Ising model on the three-layer fcc(100) film, with J₁, J₁′, J₁″, W and h

The infinite three-layer fcc(100) film consists of the integer points (x, y, z) with x + y + z even and z = 0, 2 (type A) or 1 (type B), with metric R² = x² + y² + z². Each site has a spin σ = ±1, and H = Σ J σᵢσⱼ + Σ W σᵢσⱼσₖ − Σ h σᵢ, counting each pair once, with couplings labelled by symmetry class. W acts on every image of the equilateral triangle (0,0,0), (1,1,0), (1,0,1) (8/3 per site).

class | R² | example | pairs per site
1 | 2 | (0,0,0) to (1,0,1), A–B | 8/3
1′ | 2 | (0,0,0) to (1,1,0), A–A | 4/3
1″ | 2 | (1,0,1) to (0,1,1), B–B | 2/3

Bound the ground-state energy per site, E₀, for (J₁, J₁′, J₁″, W, h) = (3, 3, 3, −1, 3), (8, 9, 4, 4, 35) and (3, 2, −1, 1, 1).

With spatial averages M = ⟨σ⟩, C = ⟨σᵢσⱼ⟩ and T = ⟨σᵢσⱼσₖ⟩, the energy per site is E = (8/3)J₁C₁ + (4/3)J₁′C₁′ + (2/3)J₁″C₁″ + (8/3)WT − (2/3)hM_A − (1/3)hM_B. An inequality that holds in every state of a small cluster can be averaged over all the cluster's symmetry images. That makes it a linear constraint on these moments in any configuration, periodic or not. Below, a, b, c, … are the values on a cluster's sites, in order, and brackets give the classes of their pairs. Each step adds a constraint that the last optimum violates, and minimizes E again. The steps were picked from a wider search, with the final certificate known.

For (3, 3, 3, −1, 3), E = −2M_A − M_B + 8C₁ + 4C₁′ + 2C₁″ − (8/3)T. Term by term, E ≥ −59/3 at the moments (M_A, M_B, C₁, C₁′, C₁″, T) = (1, 1, −1, −1, −1, 1).
On the pair a (0,0,0), b (1,1,0) [types AA; in class 1′], L₁ = ⟨(1−a)(1−b)⟩ = 1 − 2M_A + C₁′ ≥ 0. It was −2 at the last optimum; now linear programming gives E ≥ −53/3 at (0, 1, −1, −1, −1, 1).
On (0,0,0), (1,0,1) [types AB; in class 1], L₂ = ⟨(1−a)(1−b)⟩ = 1 − M_A − M_B + C₁ ≥ 0. It was −1; now E ≥ −50/3 at (0, 0, −1, −1, −1, 1).
On the equilateral triangle a (0,0,0), b (1,1,0), c (1,0,1) [types AAB; ac, bc in class 1; ab in 1′], ⟨(a+b+c)²⟩ = 3 + 4C₁ + 2C₁′ ≥ 1, as the sum is odd, so L₃ = 1 + 2C₁ + C₁′ ≥ 0. It was −2; now E ≥ −29/3 at (1, −1, −1, 1, −1, 1).
On (0,0,0), (1,0,1), (0,1,1) [types ABB; ab, ac in 1; bc in 1″], (a+b+c)² ≥ 1 gives L₄ = 1 + 2C₁ + C₁″ ≥ 0. It was −2, but (0, 1, 0, −1, −1, 1) still reaches −29/3.
On (1,0,1), (0,1,1) [types BB; in class 1″], L₅ = ⟨(1−a)(1−b)⟩ = 1 − 2M_B + C₁″ ≥ 0. It was −2; now E ≥ −26/3 at (0, 0, 0, −1, −1, 1).
On (0,0,0), (1,1,0), (1,0,1) [types AAB; ac, bc in 1; ab in 1′; abc in T], L₆ = ⟨(1−a)(1−b)(1−c)⟩ = 1 − 2M_A − M_B + 2C₁ + C₁′ − T ≥ 0. It was −1; now E ≥ −23/3 at (0, −1, 0, −1, −1, 1).
On the regular tetrahedron a (0,0,0), b (1,1,0), c (1,0,1), d (0,1,1) [types AABB; ac, ad, bc, bd in 1; ab in 1′; cd in 1″], ⟨(a+b+c+d+1)²⟩ = 5 + 4M_A + 4M_B + 8C₁ + 2C₁′ + 2C₁″ ≥ 1, so L₇ = 2 + 2M_A + 2M_B + 4C₁ + C₁′ + C₁″ ≥ 0. It was −2; now E ≥ −20/3 at (−1/3, 0, 1/6, −1, −1, 1).
On the sites of L₁, L₈ = ⟨(1+a)(1+b)⟩ = 1 + 2M_A + C₁′ ≥ 0. It was −2/3; now E ≥ −37/6 at (0, −1/2, 1/4, −1, −1, 1).
On the sites of L₆, L₉ = ⟨(1+a)(1+b)(1−c)⟩ = 1 + 2M_A − M_B − 2C₁ + C₁′ − T ≥ 0. It was −1; now E ≥ −6 at (0, 0, 0, −1, −1, 0).
The certificate is E + 6 = (1/6)L₅ + (7/3)L₆ + L₇ + (1/3)L₉ + (1/3)(1 + C₁′) + (5/6)(1 + C₁″), in which no term is negative. From above, a search of periodic cells suggests σ = −1 only where y ≡ 0 mod 2 (6-site cell). Per cell 8 of 16, 8 of 8 and 4 of 4 pairs are antiparallel, which matches the optimum, so E₀ = −6.
Relative to the ordering energy (a uniformly random configuration’s energy minus this one’s), 6, the gap went 228%, 194%, 178%, 61%, 61%, 44%, 28%, 11%, 2.8%, 0, and dropping one constraint reopens it to 41% (L₆), 28% (L₇) or 2.8% (L₉). Dropping just L₅ costs nothing. For general couplings the multipliers are (8J₁ + 24W + h)/18 on L₅, (2J₁ − 12W + h)/9 on L₆, (4J₁ − h)/9 on L₇, (−2J₁ − 12W − h)/9 on L₉, (12J₁′ + 24W + h − 4J₁)/9 on (1 + C₁′) and (12J₁″ + h − 16J₁ − 24W)/18 on (1 + C₁″). Varying h alone, the proof holds for 0 ≤ h ≤ 6.

For (8, 9, 4, 4, 35), E = −(70/3)M_A − (35/3)M_B + (64/3)C₁ + 12C₁′ + (8/3)C₁″ + (32/3)T. With L₁ to L₉, E ≥ −103/3 at (1/3, 1/3, −1/3, −1/3, −1/3, −1).
On the sites of L₇, ⟨(a+b+c+d−1)²⟩ = 5 − 4M_A − 4M_B + 8C₁ + 2C₁′ + 2C₁″ ≥ 1, so L₁₀ = 2 − 2M_A − 2M_B + 4C₁ + C₁′ + C₁″ ≥ 0. It was −4/3; now E ≥ −95/3 at (0, 1, 0, −1, 1, −1).
The certificate is E + 95/3 = (19/3)L₁ + (16/3)L₁₀ + (1 − M_B) + (1/3)(1 + C₁′) + (8/3)(1 − C₁″) + (32/3)(1 + T). Take σ = −1 only at (0,0,0), (0,0,2), with periods (2,0,0), (0,2,0) (6-site cell). Per cell 8 of 16, 8 of 8 and 0 of 4 pairs are antiparallel, which matches the optimum, so E₀ = −95/3.
Relative to the ordering energy, 95/3, the gap went 8.4%, 0, and dropping one constraint reopens it to 20% (L₁) or 8.4% (L₁₀). As C₁ = −(1/4)L₁ + (1/4)L₁₀ − (1/2)(1 − M_B) + (1/4)(1 − C₁″), any configuration within ε of E₀ has −(1/2)ε ≤ C₁ ≤ (3/32)ε.

For (3, 2, −1, 1, 1), E = −(2/3)M_A − (1/3)M_B + 8C₁ + (8/3)C₁′ − (2/3)C₁″ + (8/3)T. With L₁ to L₁₀, E ≥ −9 at (1, −1, −1, 1, 1, −1).
The certificate is E + 9 = (1/6)L₁ + (1/3)L₂ + (5/2)L₃ + (8/3)(1 + C₁) + (2/3)(1 − C₁″) + (8/3)(1 + T). Take σ = +1 on type A and σ = −1 on type B. Per cell 8 of 8, 0 of 4 and 0 of 2 pairs are antiparallel, which matches the optimum, so E₀ = −9.
Relative to the ordering energy, 9, dropping one constraint reopens the gap to 11% (L₃). Dropping just L₁ or L₂ costs nothing. For general couplings the multipliers are h/6 on L₁, h/3 on L₂, (8J₁′ − h)/6 on L₃, (8J₁ − 8J₁′)/3 on (1 + C₁), −2J₁″/3 on (1 − C₁″) and 8W/3 on (1 + T). Varying h alone, the proof holds for 0 ≤ h ≤ 16.

The searches whose results were kept took 0.7 s.